The mixture A₂BC in a one-dimensional trap, with contact forces

Two bosons A of mass 2, one particle B of mass 1 and one particle C of mass 2 move in ℝ, each with p²/2m + ½mx² (ħ = ω = 1). A pair at distance r has V = 0 for AA, V = −0.5δ(r) for AB, V = −0.25δ(r) for AC and V = −0.25δ(r) for BC. E is the ground-state energy.

Bounds, including those on the pairs' levels, are rounded outwards (lower ones down, upper ones up). The gap and percentages come from the printed numbers.

The total mass is 4 + 1 + 2 = 7. Post's identity makes H − 1/2 a sum of pair terms ½wp² + ½kr² + V, with k = mm′/7 and w = (m + m′)²/(7mm′). For gδ(r) the lowest level is η√(wk), where 2Γ(¾ − η/2)/Γ(¼ − η/2) = −γ and γ = g/(w³k)^¼.
pair | number | k | w | √(wk) | γ | η | level ≥
AA | 1 | 4/7 | 4/7 | 0.5714 | 0 | 0.5000 | 0.2857
AB | 2 | 2/7 | 9/14 | 0.428571 | −0.952579 | −0.287466 | −0.1232
AC | 2 | 4/7 | 4/7 | 0.5714 | −0.4375 | 0.2061 | 0.1177
BC | 1 | 2/7 | 9/14 | 0.4286 | −0.4763 | 0.1750 | 0.0750
So E ≥ 0.5 + 0.2857 − 2 × 0.1232 + 2 × 0.1177 + 0.0750 = 0.8497.

The internal kinetic energy of A₂ can be reshared, since any normalized mix of pᵢ − P/N, pⱼ − P′/N′ and two species' relative momentum is conjugate to r, with P and P′ their total momenta. A share s from N bosons of total mass M gives like pairs w = 4s/M, and n unlike pairs √w = Σ√(s(N − 1)²/Mn) + √((M + M′)²/7MM′n). A gives 0.3 (was 4/7) to AA, 0.39 (was 1/7) to AB and 0.31 (was 2/7) to AC (20 ms to optimize).
pair | w, rounded down | √(wk) | γ | η | level ≥
AA | 0.3 × 1 ≥ 0.30000 | 0.4140 | 0 | 0.5000 | 0.2070
AB | [√(0.39 × 1/8) + √(25/56)]² ≥ 0.79022 | 0.4752 | −0.8160 | −0.1386 | −0.0659
AC | [√(0.31 × 1/8) + √(9/28)]² ≥ 0.58338 | 0.57737 | −0.43076 | 0.21146 | 0.1220
BC | 9/14 ≥ 0.64285 | 0.4286 | −0.4763 | 0.1750 | 0.0750
Now E ≥ 0.5 + 0.2070 − 2 × 0.0659 + 2 × 0.1220 + 0.0750 = 0.8942.

From above take exp(−½Σar²), with a = 0.6 for AA, 0.51 for AB, 0.76 for AC and 0.4 for BC. A pair has ⟨r²⟩ = (1/2)R and ⟨δ⟩ = 1/√(πR), where R is its resistance in a network of conductances a. Modes within A have stiffness 2 × 0.6 + 1 × 0.51 + 1 × 0.76 = 2.47. Energies are rounded up.
pair | R | (1/4)a(1/m + 1/m′) | (1/4)kR | ⟨V⟩ | all such pairs
AA | 2/2.47 ≈ 0.8097 | 0.1500 | 0.1157 | 0 | 0.2657
AB | (1/2)/2.47 + 1/1.33667 ≈ 0.9506 | 0.1913 | 0.0679 | −0.2893 | −0.0602
AC | (1/2)/2.47 + 1/1.8073 ≈ 0.7557 | 0.1900 | 0.1080 | −0.1622 | 0.2716
BC | 1/1.0104 ≈ 0.9897 | 0.1500 | 0.0707 | −0.1417 | 0.0790
With the centre of mass, E ≤ 1.0561.

So 0.8942 ≤ E ≤ 1.0561. The gap 0.1619 is 16% of the trial state's Σ|⟨V⟩| = 1.04, and resharing closed 22% of Post's. Gaussians of the unrounded widths overshoot the reshared levels by totals of 0.0013 for AA, 0.1046 for AB, 0.0336 for AC and 0.0164 for BC, leaving 0.0060 for the trial state's extra kinetic energy and rounding.

Changing only AB gives:
V for AB | A's share to AB | Post | reshared | upper
0.5δ(r) | 0.11 | 1.850 | 1.858 | 2.029
−0.25δ(r) | 0.21 | 1.246 | 1.256 | 1.332
−δ(r) | 0.72 | −0.406 | −0.077 | 0.417